Free energy of the Ising antiferromagnet on the square lattice with third neighbours

The infinite square lattice with third neighbours has a site at each integer (x,y). Bonds join sites that differ by (1,0), (0,1), (2,0) or (0,2). Each site has a spin + or −, and δᵢⱼ is 1 for equal spins and 0 otherwise. The Boltzmann weight has a factor (7/8)^δᵢⱼ for each bond. Up to a shift of the energy's zero, that is H = −ΣJσᵢσⱼ with βJ = −0.067. Z sums these weights on a box of N sites with free boundaries. Bound p = lim (ln Z)/N, which is −βf per site.

Bounds are rounded outwards (lower ones down, upper ones up). Gaps and percentages come from the printed numbers.

The best product state found is uniform. By Gibbs–Bogoliubov, p is at least any state's entropy plus its mean log weight, here ln 2 + 2 ln(7/8), so p ≥ 0.4260.

Order the sites by y, then x, and write the weight as a product of one factor W per site, which depends on that site and on a few earlier ones, its shield. Summing over the last site turns its W into a number R(shield), and so on backwards, so each site multiplies Z by between min R and max R. Moving a positive factor from some sites in one W to their translates in another leaves p unchanged, and can make R more even. Site 0 is the origin, and its shield is the first k of 1, 2, … = (−1,0), (−2,0), (0,−1), (0,−2), (1,−1), (2,−1), (2,−2), (1,−2), (3,−1), (3,−2), (4,−1), (−1,−1), (−2,−1), (4,−2). Shield states are listed up to reversing all spins.

With nothing moved, only the sites that interact with site 0 matter.
W = (7/8)^(δ₀₁ + δ₀₂ + δ₀₃ + δ₀₄), so R(++++) = 0.586 + 1 = 1.586, R(++−−) = R(+−+−) = R(+−−+) = 2×0.7656 ≈ 1.531, and otherwise R = 1.545.
Hence, rounding outwards, 1.531 ≤ e^p ≤ 1.587, and 0.425 ≤ p ≤ 0.462.

At k = 5, move factors from 1,2 to 0,1; 1,3 to 0,5 and 3,4 to 0,3.
W = (7/8)^(δ₀₁ + δ₀₂ + δ₀₃ + δ₀₄) · (103/102)^(δ₀₁ + δ₀₃ − δ₁₂ − δ₃₄) · (61/60)^(δ₀₅ − δ₁₃), so R(+++++) = 1.551, R(++++−) = 1.557, R(+++−+) = R(+−+++) = 0.6765 + 0.8523 ≈ 1.529, R(+++−−) = R(+−++−) = 1.532, R(++−++) = R(+−−−−) = 1.556, R(++−+−) = R(+−−−+) = 0.670 + 0.890 = 1.560, R(++−−+) = R(++−−−) = 1.529, R(+−+−+) = 1.534, R(+−+−−) = 1.534, R(+−−++) = R(+−−+−) = 1.559.
Hence, rounding outwards, 1.528 ≤ e^p ≤ 1.560, and 0.423 ≤ p ≤ 0.445.

Next, arbitrary moved factors are optimized for each side separately, the lower one by a local search. The upper bound is then the Markov entropy decomposition, which replaces the entropy per site by that of a site given its shield. Gaps are relative to Δ = p − 0.4261, the gain over uniformly random states, which is 0.0084 at the midpoint of the best bounds.
k | shield states | p ≥ | p ≤ | gap/Δ | time
4 | 8 | 0.426 | 0.442 | 190% | 0.09 s
5 | 16 | 0.426 | 0.442 | 190% | 0.1 s
6 | 32 | 0.4300 | 0.4393 | 111% | 0.1 s
7 | 64 | 0.4302 | 0.4388 | 102% | 0.1 s
8 | 128 | 0.4335 | 0.4353 | 21% | 0.2 s
10 | 512 | 0.43402 | 0.43497 | 11% | 0.5 s
12 | 2,048 | 0.43402 | 0.43493 | 11% | 2 s
14 | 8,192 | 0.43441 | 0.43457 | 1.9% | 34 s

Adding (1,−2) at k = 8 divides the gap by 4.8, while adding (1,−1) at k = 5 doesn't change it to the digits shown. The table's lower bounds first beat the product state's at k = 6. The Bethe approximation, 0.43499, lies 5.0% of Δ above the best upper bound. At k = 10, the upper bound is 0.462 with nothing moved, no better with one-site factors, 0.43500 with pairs, no better with triples and 0.43497 with four-site factors, as with all factors.

The local distribution that attains the k = 14 upper bound has, uncertified, ⟨δᵢⱼ⟩ = 0.469, against 0.500 in the product state. With the weight (7/8)^(δᵢⱼ) changed to w^(δᵢⱼ), w = 175/204 gives p ≤ 0.39761 and w = 357/400 gives p ≤ 0.47188. As p is convex in ln w, with slope 4⟨δᵢⱼ⟩, chords to p ≥ 0.43441 prove 0.4645 ≤ ⟨δᵢⱼ⟩ ≤ 0.4731, averaged over bonds. For the entropy s = p − 4⟨δᵢⱼ⟩ ln(7/8) that means 0.6825 ≤ s ≤ 0.6873, out of ln 2 = 0.693.